Casimir inequalities for a spin-(1, 5/2, 1) Heisenberg strip with three sites, one triangle and three squares per cell

Each cell n ∈ ℤ has spins aₙ, bₙ and cₙ of lengths 1, 5/2 and 1 (ħ = 1), and

H = Σₙ [−3 (aₙ·bₙ + aₙ·aₙ₊₁ + bₙ·aₙ₊₁) + 2 (aₙ·cₙ + cₙ·bₙ₊₁ + cₙ·cₙ₊₁)].

Bound the ground-state energy per cell, e, in exact rationals by adding angular momenta.

Bounds and percentage ranges are rounded outwards (lower ends down, upper ends up), but a fraction's decimal after ≈ is rounded to the nearest. The gap and percentages come from the printed bounds.

Averaged over n, let x = ⟨aₙ·bₙ⟩, y = ⟨aₙ·cₙ⟩, z = ⟨aₙ·aₙ₊₁⟩, u = ⟨bₙ·aₙ₊₁⟩, v = ⟨cₙ·bₙ₊₁⟩ and w = ⟨cₙ·cₙ₊₁⟩, so that e = −3x + 2y − 3z − 3u + 2v + 2w. A block here is two groups of spins, with one coupling inside each and one between them. The pairs in a group of total length A add up to [A(A + 1) − Σs(s + 1)]/2, and groups of lengths A ≥ B have a scalar product in [−B(A + 1), AB]. A block's lowest level is a linear inequality on the means, and a linear program combines these.

Single bonds give x ≤ 5/2, y ≥ −2, z ≤ 1, u ≤ 5/2, v ≥ −7/2 and w ≥ −2, so e ≥ −15/2 − 4 − 3 − 15/2 − 7 − 4 = −33.

Blocks of three spins:
- c₁·(a₁ + b₂) ≥ −1×(7/2 + 1), so y + v ≥ −9/2 (the last optimum had −11/2).
- c₂·(c₁ + a₂) ≥ −1×(2 + 1), so y + w ≥ −3 (was −4).
- c₁·(b₂ + c₂) ≥ −1×(7/2 + 1), so v + w ≥ −9/2 (was −11/2).
Then e = −3x + (y + v) + (y + w) − 3z − 3u + (v + w) ≥ −15/2 − 9/2 − 3 − 3 − 15/2 − 9/2 = −30. An optimal point is x = 5/2, y = −3/2, z = 1, u = 5/2, v = −3, w = −3/2.

Blocks of four spins:
- c₁·(a₁ + b₂ + c₂) ≥ −1×(9/2 + 1), so y + v + w ≥ −11/2 (was −6).
Then e = −3x + 2(y + v + w) − 3z − 3u ≥ −15/2 − 11 − 3 − 15/2 = −29. An optimal point is x = 5/2, y = −4/3, z = 1, u = 5/2, v = −17/6, w = −4/3. Such blocks of five or six gain nothing in x, y, z, u, v and w alone.

Bring in the uncoupled p = ⟨bₙ·cₙ⟩, which must cancel in the end:
- With a₁ + c₁ of length 0, 1 or 2, −2 b₁·(a₁ + c₁) + 5 a₁·c₁ is at least 0 − 10 = −10, −5 − 5 = −10 or −10 + 5 = −5, so −2x + 5y − 2p ≥ −10.
- With b₂ + c₂ of length 3/2, 5/2 or 7/2, 5 c₁·(b₂ + c₂) + 2 b₂·c₂ is at least −25/2 − 7 = −39/2, −35/2 − 2 = −39/2 or −45/2 + 5 = −35/2, so 5v + 5w + 2p ≥ −39/2.
Then e = −(11/5)x + (2/5)(−2x + 5y − 2p) − 3z − 3u + (2/5)(5v + 5w + 2p) ≥ −11/2 − 4 − 3 − 15/2 − 39/5 = −139/5 = −27.8. An optimal point is x = 5/2, y = −17/10, z = 1, u = 5/2, v = −14/5, w = −2/5, p = −7/4.

Bring in the uncoupled q = ⟨cₙ·aₙ₊₁⟩, which must cancel in the end:
- With a₁ + c₁ + a₂ of length 0, 1, 2 or 3, −4 b₁·(a₁ + c₁ + a₂) + 5 (a₁·c₁ + a₁·a₂ + c₁·a₂) is at least 0 − 15 = −15, −10 − 10 = −20, −20 + 0 = −20 or −30 + 15 = −15, so −4x + 5y + 5z − 4u − 4p + 5q ≥ −20.
- With a₂ + b₂ + c₂ of length ½, 3/2, 5/2, 7/2 or 9/2, 7 c₁·(a₂ + b₂ + c₂) + 2 (a₂·b₂ + a₂·c₂ + b₂·c₂) is at least −19, −53/2, −57/2, −57/2 or −53/2, so 2x + 2y + 7v + 7w + 2p + 7q ≥ −57/2.
- With c₁ + b₂ of length 3/2, 5/2 or 7/2, −5 a₂·(c₁ + b₂) + 2 c₁·b₂ is at least −15/2 − 7 = −29/2, −25/2 − 2 = −29/2 or −35/2 + 5 = −25/2, so −5x + 2v − 5q ≥ −29/2.
- With c₁ + c₂ of length 0, 1 or 2, 4 (c₁ + c₂)·(a₂ + b₂) + 9 c₁·c₂ is at least 0 − 18 = −18, −18 − 9 = −27 or −36 + 9 = −27, so 4y + 4v + 9w + 4p + 4q ≥ −27.
Then e = −(13/95)x + (4/19)(−4x + 5y + 5z − 4u − 4p + 5q) + (4/95)(2x + 2y + 7v + 7w + 2p + 7q) + (8/19)(−5x + 2v − 5q) + (2/19)(y + v) + (18/95)(4y + 4v + 9w + 4p + 4q) − (77/19)z − (41/19)u ≥ −13/38 − 80/19 − 6/5 − 116/19 − 9/19 − 486/95 − 77/19 − 205/38 = −511/19 ≈ −26.8947. An optimal point is x = 5/2, y = −178/133, z = 1, u = 5/2, v = −841/266, w = 1/19, p = −200/133, q = −115/133.

All two-group blocks of up to six among seven consecutive spins (ordered a₁, b₁, c₁, a₂, …), with 18 unknowns, give e ≥ −25.6250 from 18 inequalities, a separate certificate that is not printed. The uncoupled p and q were picked with hindsight, by trying subsets of the means in this program's certificate.

From above, take products of blocks in which two groups at full length are coupled to their least total spin. The projection theorem gives the moments, and a bond between blocks has their product. Periods of 1, 2 and 3 cells were searched.
- Single spins, repeated every cell: point a₁, b₁ up and c₁ down. Then x = 5/2, y = −1, z = 1, u = 5/2, v = −5/2 and w = 1, so e ≤ −23.
- Pairs, repeated every two cells: couple b₂ with c₁ to total spin 3/2, pointing up, so that ⟨c₁·b₂⟩ = −7/2, ⟨bᶻ₂⟩ = 21/10 and ⟨cᶻ₁⟩ = −3/5; point a₁, b₁, a₂ up and c₂ down. Then x = (5/2 + 21/10)/2 = 23/10, y = (−3/5 − 1)/2 = −4/5, z = 1, u = (5/2 + 21/10)/2 = 23/10, v = (−7/2 − 5/2)/2 = −3 and w = 3/5, so e ≤ −116/5 = −23.2.
- Up to four spins, repeated every three cells: couple a₂ + b₂ + b₃ (spin 6) with c₂ to total spin 5, pointing up, so that, for example, ⟨a₂·c₂⟩ = −7/6, ⟨b₂·c₂⟩ = −35/12, ⟨aᶻ₂⟩ = 35/36, ⟨bᶻ₂⟩ = 175/72 and ⟨cᶻ₂⟩ = −5/6; couple a₃ + a₄ + b₄ (spin 9/2) with c₃ to total spin 7/2, pointing up, so that, for example, ⟨a₃·c₃⟩ = −11/9, ⟨c₃·b₄⟩ = −55/18, ⟨aᶻ₃⟩ = 77/81, ⟨bᶻ₄⟩ = 385/162 and ⟨cᶻ₃⟩ = −7/9; point c₁ down. Then x = (2×5/2 + 13475/5832)/3 = 42635/17496, y = (−77/81 − 7/6 − 11/9)/3 = −541/486, z = (2×2695/2916 + 1)/3 = 4153/4374, u = 13475/5832, v = (−175/72 − 35/12 − 55/18)/3 = −605/216 and w = (5/6 + 35/54 + 7/9)/3 = 61/81, so e ≤ −22757/972 ≈ −23.4126.

Numerically, weighted clusters of 7 spins certify e ≥ −24.922 (0.1 s for the best cluster tried), and a matrix-product state of bond dimension 32 certifies e ≤ −24.577 (5 s). The gap between the rational bounds −25.6250 (from all two-group blocks) and −22757/972 is 2.21, about 9.0% of |e| ≈ 24.577. By the numerical bounds, the rational lower bound's own error is 31 to 48% of that gap.

The matrix-product state has x = 2.3756, y = −0.9032, z = 0.9862, u = 2.4020, v = −3.0097, w = 0.2699, p = −1.5723 and q = −0.8302 (uncertified). Its excess over −511/19 is the sum of each inequality's slack times its multiplier:

inequality | slack | multiplier | product
x ≤ 5/2 | 0.1244 | 13/95 | 0.0170
−4x + 5y + 5z − 4u − 4p + 5q ≥ −20 | 3.4428 | 4/19 | 0.7248
2x + 2y + 7v + 7w + 2p + 7q ≥ −57/2 | 3.3102 | 4/95 | 0.1394
−5x + 2v − 5q ≥ −29/2 | 0.7536 | 8/19 | 0.3173
y + v ≥ −9/2 | 0.5871 | 2/19 | 0.0618
4y + 4v + 9w + 4p + 4q ≥ −27 | 4.1675 | 18/95 | 0.7896
z ≤ 1 | 0.0138 | 77/19 | 0.0559
u ≤ 5/2 | 0.0980 | 41/19 | 0.2115

These products, from the rounded means, add up to 2.3173.